Three lower bounds compared for a quadratic-plus-quartic potential on the half-line

(a) A particle on the half-line x > 0, with ψ(0) = 0, has H = −d²/dx² + V with V = x⁴/5 − x²/4 (ħ²/2m = 1). E₀ is its lowest energy. Bound E₀ by a solvable potential, by a factorization and by Temple's inequality.
(b) As in (a), with V = x⁴/5 − x²/2.
(c) As in (a), with V = x⁴/5 − x².

Bounds are rounded outwards (lower ones down, upper ones up). Gaps, percentages and ratios of misses come from the rounded numbers as printed.

(a) Writing ψ = xf(x) makes f a radial function in 3 dimensions, with ∇²f = f″ + 2f′/x and weight x².

The harmonic potential V₀ = 4x²/9 has levels eₙ = (2/3)(4n + 3). Since
  V − V₀ + 49/80 = x⁴/5 − 25x²/36 + 49/80 = (1/5)(x² − 7/4)² + x²/180 ≥ 0
min–max gives E₀ ≥ 2 − 49/80 = 111/80.

For real W(x), integrating ‖f′ + Wf‖² by parts gives H = A†A + U, with A = d/dx + W and U = V + div W − W², where div W = W′ + 2W/x (it is enough to treat f that vanish near x = 0). As A†A ≥ 0, E₀ ≥ inf U, and a number lies under U if the difference can be written with no negative term. With W = bx² + a, U = (1/5 − b²)x⁴ − (2ab + 1/4)x² + 4bx − a² + 2a/x, and inf U is largest near a = 0.343 and b = 0.426. For W = 17x²/40 + 7/20,
  div W = 17x/10 + 7/(10x) and W² = 289x⁴/1600 + 119x²/400 + 49/400
  U = 31x⁴/1600 − 219x²/400 + 17x/10 − 49/400 + 7/(10x)
  x(U − 26/15) = 31x⁵/1600 − 219x³/400 + 17x²/10 − 2227x/1200 + 7/10 = (x − 7/3)²[(x − 1)²(31x/1600 + 9/70) + x²/1680 + 113x/16800] + 73x²/75600 + 89x/43200 ≥ 0
so E₀ ≥ 26/15 > 1.733.

Let E₁ be the next level. The harmonic potential V₀ = x² has levels eₙ = 4n + 3. Since
  V − V₀ + 125/64 = x⁴/5 − 5x²/4 + 125/64 = (1/5)(x² − 25/8)² ≥ 0
min–max gives E₁ ≥ 7 − 125/64 = 323/64 > 5. If E₁ ≥ ρ, then (H − E₀)(H − ρ) ≥ 0, so a state of mean energy η < ρ and variance σ² gives Temple's bounds η − σ²/(ρ − η) ≤ E₀ ≤ η.

For f = φ = e^(−x²/2), (H − 3)f = (x⁴/5 − 5x²/4)φ. Averaging over the normalized φ², ⟨xⁿ⁺²⟩/⟨xⁿ⟩ = (n + 3)/2, so ⟨x²⟩ = 3/2, ⟨x⁴⟩ = 15/4, ⟨x⁶⟩ = 105/8 and ⟨x⁸⟩ = 945/16. Then
  (f, (H − 3)f) = ⟨x⁴/5 − 5x²/4⟩ = 3/4 − 15/8 = −9/8
  ‖(H − 3)f‖² = ⟨x⁸/25 − x⁶/2 + 25x⁴/16⟩ = 189/80 − 105/16 + 375/64 = 531/320
so η = 3 − 9/8 = 15/8 and σ² = 531/320 − (9/8)² = 63/160. Thus E₀ ≥ 15/8 − (63/160)/(5 − 15/8) = 1749/1000 = 1.749.

So 1.749 ≤ E₀ ≤ 1.875, a gap of 6.6% of the zero-point energy (1.90). Numerically (uncertified) E₀ ≈ 1.8173. On the same scale the lower bounds 1.387, 1.733 and 1.749 miss it by 23%, 4.4% and 3.6%, and the upper by 3.0%. Here Temple's inequality comes 0.0843/0.0683 ≈ 1.2 times closer than the factorization.

(b) The harmonic potential V₀ = 4x²/9 has levels eₙ = (2/3)(4n + 3). Since
  V − V₀ + 9/8 = x⁴/5 − 17x²/18 + 9/8 = (1/5)(x² − 85/36)² + 13/1296 ≥ 0
min–max gives E₀ ≥ 2 − 9/8 = 7/8.

With W = bx² + a, U = (1/5 − b²)x⁴ − (2ab + 1/2)x² + 4bx − a² + 2a/x, and inf U is largest near a = 0.198 and b = 0.403. For W = 2x²/5 + 1/5,
  div W = 8x/5 + 2/(5x) and W² = 4x⁴/25 + 4x²/25 + 1/25
  U = x⁴/25 − 33x²/50 + 8x/5 − 1/25 + 2/(5x)
  x(U − 4/3) = x⁵/25 − 33x³/50 + 8x²/5 − 103x/75 + 2/5 = (x − 4/5)²[(1/25)x(x − 2)² + (28/125)(x − 5/3)² + x/300 + 1/360] + x³/7500 + 53x²/75000 ≥ 0
so E₀ ≥ 4/3 > 1.333.

The harmonic potential V₀ = x² has levels eₙ = 4n + 3. Since
  V − V₀ + 17/6 = x⁴/5 − 3x²/2 + 17/6 = (1/5)(x² − 15/4)² + 1/48 ≥ 0
min–max gives E₁ ≥ 7 − 17/6 = 25/6.

For f = φ = e^(−x²/2), (H − 3)f = (x⁴/5 − 3x²/2)φ. Averaging over the normalized φ², ⟨xⁿ⁺²⟩/⟨xⁿ⟩ = (n + 3)/2, so ⟨x²⟩ = 3/2, ⟨x⁴⟩ = 15/4, ⟨x⁶⟩ = 105/8 and ⟨x⁸⟩ = 945/16. Then
  (f, (H − 3)f) = ⟨x⁴/5 − 3x²/2⟩ = 3/4 − 9/4 = −3/2
  ‖(H − 3)f‖² = ⟨x⁸/25 − 3x⁶/5 + 9x⁴/4⟩ = 189/80 − 63/8 + 135/16 = 117/40
so η = 3 − 3/2 = 3/2 and σ² = 117/40 − (3/2)² = 27/40. Thus E₀ ≥ 3/2 − (27/40)/(25/6 − 3/2) = 399/320 > 1.246.

So 1.333 ≤ E₀ ≤ 1.500, a gap of 9.9% of the zero-point energy (1.68). Numerically (uncertified) E₀ ≈ 1.3678. On the same scale the lower bounds 0.875, 1.333 and 1.246 miss it by 29%, 2.1% and 7.3%, and the upper by 7.9%. Here the factorization comes 0.1218/0.0348 = 3.5 times closer than Temple's inequality.

(c) The harmonic potential V₀ = x²/4 has levels eₙ = (1/2)(4n + 3). Since
  V − V₀ + 125/64 = x⁴/5 − 5x²/4 + 125/64 = (1/5)(x² − 25/8)² ≥ 0
min–max gives E₀ ≥ 3/2 − 125/64 = −29/64.

With W = ax², U = (1/5 − a²)x⁴ − x² + 4ax, and inf U is largest near a = 0.357. For W = x²/3,
  div W = 4x/3 and W² = x⁴/9
  U = 4x⁴/45 − x² + 4x/3
  U = x(x − 2)²(4x/45 + 119/360) + (1/40)x(x − 2/3)² ≥ 0
so E₀ ≥ 0.

The harmonic potential V₀ = 4x²/9 has levels eₙ = (2/3)(4n + 3). Since
  V − V₀ + 21/8 = x⁴/5 − 13x²/9 + 21/8 = (1/5)(x² − 65/18)² + 11/648 ≥ 0
min–max gives E₁ ≥ 14/3 − 21/8 = 49/24 > 2.

For f = φ = e^(−3x²/8), (H − 9/4)f = (x⁴/5 − 25x²/16)φ. Averaging over the normalized φ², ⟨xⁿ⁺²⟩/⟨xⁿ⟩ = 2(n + 3)/3, so ⟨x²⟩ = 2, ⟨x⁴⟩ = 20/3, ⟨x⁶⟩ = 280/9 and ⟨x⁸⟩ = 560/3. Then
  (f, (H − 9/4)f) = ⟨x⁴/5 − 25x²/16⟩ = 4/3 − 25/8 = −43/24
  ‖(H − 9/4)f‖² = ⟨x⁸/25 − 5x⁶/8 + 625x⁴/256⟩ = 112/15 − 175/9 + 3125/192 = 12379/2880
so η = 9/4 − 43/24 = 11/24 and σ² = 12379/2880 − (43/24)² = 1567/1440. Thus E₀ ≥ 11/24 − (1567/1440)/(2 − 11/24) = −1099/4440 > −0.25.

So 0.00 ≤ E₀ ≤ 0.46, a gap of 30% of the zero-point energy (1.54). Numerically (uncertified) E₀ ≈ 0.286. On the same scale the lower bounds −0.46, 0.00 and −0.25 miss it by 48%, 19% and 35%, and the upper by 11%. Here the factorization comes 0.536/0.286 ≈ 1.9 times closer than Temple's inequality.